Relaxation rate of a birth–death process with cooperative self-activation

A count n = 0, 1, 2, … rises by one at rate b(n) = 1 + 6n²/(n² + 1) (inflow + cooperative self-activation) and falls by one at rate d(n) = 3n (decay). Bound the generator's gap Δ, with no cut-off on n.

Bounds are rounded outwards (lower ones down, upper ones up), and the constant B in Hardy's inequality is rounded up. Percentages come from the printed bounds.

For any observable f, the differences f(n+1) − f(n) decay under a tridiagonal matrix whose row n is −d(n), a(n) = b(n) + d(n+1), −b(n+1). Constants drop out, so its lowest level is Δ. A positive trial vector with successive ratios v(n) gives Chen's Barta-type bound Δ ≥ inf κ(n), κ = a(n) − d(n)/v(n−1) − b(n+1)v(n).
With v = 1, κ = (3n⁴ + 6n³ + 9n² − 6n)/[(n² + 1)(n² + 2n + 2)], and runs 0, 1.2, 2.4, 234/85, 2.88, 2.93, …. Its least value is at n = 0, and gives no bound.

From π(n+1)/π(n) = b(n)/d(n+1), the equilibrium π runs 0.55, 0.18, 0.12, 0.078, 0.042, 0.019, 0.0070, 0.0023, …, with median 0. Hardy's inequality gives Δ ≥ 1/(4B), where B is the largest product of a tail's probability and the resistance Σ1/(πb) between it and the median. From the unrounded π, the largest is 0.2704 × 3.198 for n ≥ 2. So Δ ≥ 1/(4 × 0.865) ≥ 0.289.

To force κ ≥ x, take p(n) = b(n+1)v(n) from the pivots p(n) = a(n) − x − b(n)d(n)/p(n−1):
n | b | d | a | p at x = 1.34, rounded down | at 1.36, up
0 | 1 | 0 | 4 | 2.66 | 2.64
1 | 4 | 3 | 10 | 4.14 | 4.1
2 | 5.8 | 6 | 14.8 | 5.05 | 4.96
3 | 6.4 | 9 | 18.4 | 5.65 | 5.43
4 | 113/17 | 12 | 368/17 | 6.18 | 5.6
5 | 88/13 | 15 | 322/13 | 6.99 | 5.28
6 | 253/37 | 18 | 1030/37 | – | 3.17
7 | 6.88 | 21 | 30.88 | – | −16
As p(5) ≥ b(6), continue with v = 1. Then κ(6 + j) − 1.34 ≥ (83j⁴ + 2158j³ + 21165j² + 92194j + 149650)/[50(j² + 12j + 37)(j² + 14j + 50)] ≥ 0, so Δ ≥ 1.34. The pivot −16 shows that a finite block has a level at or below 1.36, so Δ ≤ 1.36.

The same two tests, with x optimized:
pivots kept | tail v | Δ ≥ | Δ ≤ | width over the best upper bound | seconds
2 | 1 | 0.634 | 2.42 | 132% | 0.2
3 | 1 | 1.09 | 1.82 | 54% | 0.2
5 | 1 | 1.327 | 1.434 | 7.9% | 0.2
7 | 1 | 1.3497 | 1.3612 | 0.85% | 0.2
9 | 1 | 1.35129 | 1.35210 | 0.060% | 0.2
10 | 1 | 1.35135 | 1.35154 | 0.014% | 0.2
12 | 1 | 1.35137 | 1.35138 | <0.001% | 0.2

So 1.35137 ≤ Δ ≤ 1.35138, a width of under 0.001% of the upper bound. Hardy reaches 21% of that bound. The test function n has ⟨b⟩/Var n ≈ 2.96/1.96, about 1.12 times that bound (uncertified).